The band edge of a layered potential

(a) A particle on the line has H = −d²/dx² + V (ħ²/2m = 1). V is periodic, and each period has layers of widths w = (1, 1, 1/4, 1/4) and heights h = (0, 2, 8, 2). Enclose the bottom E₀ of the spectrum.
(b) As in (a), with h = (0, 6, 8, 2).
(c) As in (a), with h = (0, 10, 8, 2).

Bounds are rounded outwards (lower ones down, upper ones up), the free gap is rounded down, and the rank-one test's sum is rounded up. Percentages come from the rounded numbers as printed.

(a) The bottom belongs to a periodic function, and H ≥ V + W′ − W² for any W. The mean of V is μ = (2 + 2 + 1/2)/(5/2) = 9/5, an upper bound. With W′ = μ − V, W passes the interfaces at 0, 9/5, 8/5, 1/20, 0 plus a constant, so centring it gives E₀ ≥ 9/5 − (9/10)² = 99/100 = 0.99.

On one period −d²/dx² ≥ Δ(1 − |1⟩⟨1|), with Δ ≤ 4π²/(Σw)², the free gap, and |1⟩ the normalized constant. By Cauchy–Schwarz, H ≥ E if E < Δ and Σw/(h + Δ − E) ≤ Σw/Δ. Here 16π²/25 > 25/4 = Δ, and E = 5/4 passes the rank-one test: 1/5 + 1/7 + 1/52 + 1/28 ≤ 0.3979 ≤ 2/5. So E₀ ≥ 5/4 = 1.25.

For an upper bound let g be periodic with mean zero and g″ = V − μ, so that ∫Vg = −∫g′². At depth t in each layer, the first-order correction is
  g = −1/40 + 9t/8 − 9t²/10: ∫g′² = 513/1600, ∫g² = 521/8000
  g = 1/5 − 27t/40 + t²/10: ∫g′² = 1603/4800, ∫g² = 923/24000
  g = −3/8 − 19t/40 + 31t²/10: ∫g′² = 1393/19200, ∫g² = 105541/3072000
  g = −3/10 + 43t/40 + t²/10: ∫g′² = 5809/19200, ∫g² = 25381/3072000
In all ∫g′² = 659/640, ∫g² = 14971/102400 and ∫(V − μ)g² = 841/8000. So 1 + (4/5)g gives E₀ ≤ 9/5 + (−1977/2000 + 841/12500)/(5/2 + 14971/160000) < 1.445.

So 1.250 ≤ E₀ ≤ 1.445, a gap of 54% of the depth below V's mean (0.364). Numerically (uncertified) E₀ ≈ 1.4359. On the same scale the lower bounds 0.990 and 1.250 miss it by 123% and 51%, and the upper bounds 1.800 and 1.445 by 100% and 2.5%.

(b) The mean of V is μ = (6 + 2 + 1/2)/(5/2) = 17/5, an upper bound. With W′ = μ − V, W passes the interfaces at 0, 17/5, 4/5, −7/20, 0 plus a constant, so centring it gives E₀ ≥ 17/5 − (15/8)² = −37/320 > −0.116, no better than min V.

Here 16π²/25 > 25/4 = Δ, and E = 25/12 passes the rank-one test: 6/25 + 6/61 + 3/146 + 3/74 ≤ 0.39945 ≤ 2/5. So E₀ ≥ 25/12 > 2.083.

At depth t in each layer, the first-order correction is
  g = 11/40 + 61t/40 − 17t²/10: ∫g′² = 4771/4800, ∫g² = 5767/24000
  g = 1/10 − 15t/8 + 13t²/10: ∫g′² = 4291/4800, ∫g² = 4807/24000
  g = −19/40 + 29t/40 + 23t²/10: ∫g′² = 8641/19200, ∫g² = 31263/1024000
  g = −3/20 + 15t/8 − 7t²/10: ∫g′² = 13921/19200, ∫g² = 5103/1024000
In all ∫g′² = 5881/1920, ∫g² = 146257/307200 and ∫(V − μ)g² = −7813/48000. So 1 + (4/5)g gives E₀ ≤ 17/5 + (−5881/2000 − 7813/75000)/(5/2 + 146257/480000) < 2.315.

So 2.083 ≤ E₀ ≤ 2.315, a gap of 21% of the depth below V's mean (1.11). Numerically (uncertified) E₀ ≈ 2.2944. On the same scale the lower bounds −0.116 and 2.083 miss it by 217% and 19%, and the upper bounds 3.400 and 2.315 by 100% and 1.9%.

(c) The mean of V is μ = (10 + 2 + 1/2)/(5/2) = 5, an upper bound. With W′ = μ − V, W passes the interfaces at 0, 5, 0, −3/4, 0 plus a constant, so centring it gives E₀ ≥ 5 − (23/8)² = −209/64 > −3.27, no better than min V.

Here 16π²/25 > 25/4 = Δ, and E = 12/5 passes the rank-one test: 20/77 + 20/277 + 5/237 + 5/117 ≤ 0.3958 ≤ 2/5. So E₀ ≥ 12/5 = 2.4.

At depth t in each layer, the first-order correction is
  g = 23/40 + 77t/40 − 5t²/2: ∫g′² = 11587/4800, ∫g² = 893/1600
  g = 5t²/2 − 123t/40: ∫g′² = 11587/4800, ∫g² = 893/1600
  g = −23/40 + 77t/40 + 3t²/2: ∫g′² = 8539/6400, ∫g² = 18353/614400
  g = 107t/40 − 3t²/2: ∫g′² = 8539/6400, ∫g² = 18353/614400
In all ∫g′² = 14393/1920, ∫g² = 72253/61440 and ∫(V − μ)g² = 0. So 1 + (2/3)g gives E₀ ≤ 5 + (−14393/2160)/(5/2 + 72253/138240) < 2.80.

So 2.40 ≤ E₀ ≤ 2.80, a gap of 18% of the depth below V's mean (2.26). Numerically (uncertified) E₀ ≈ 2.738. On the same scale the lower bounds −3.27 and 2.40 miss it by 266% and 15%, and the upper bounds 5.00 and 2.80 by 100% and 2.7%.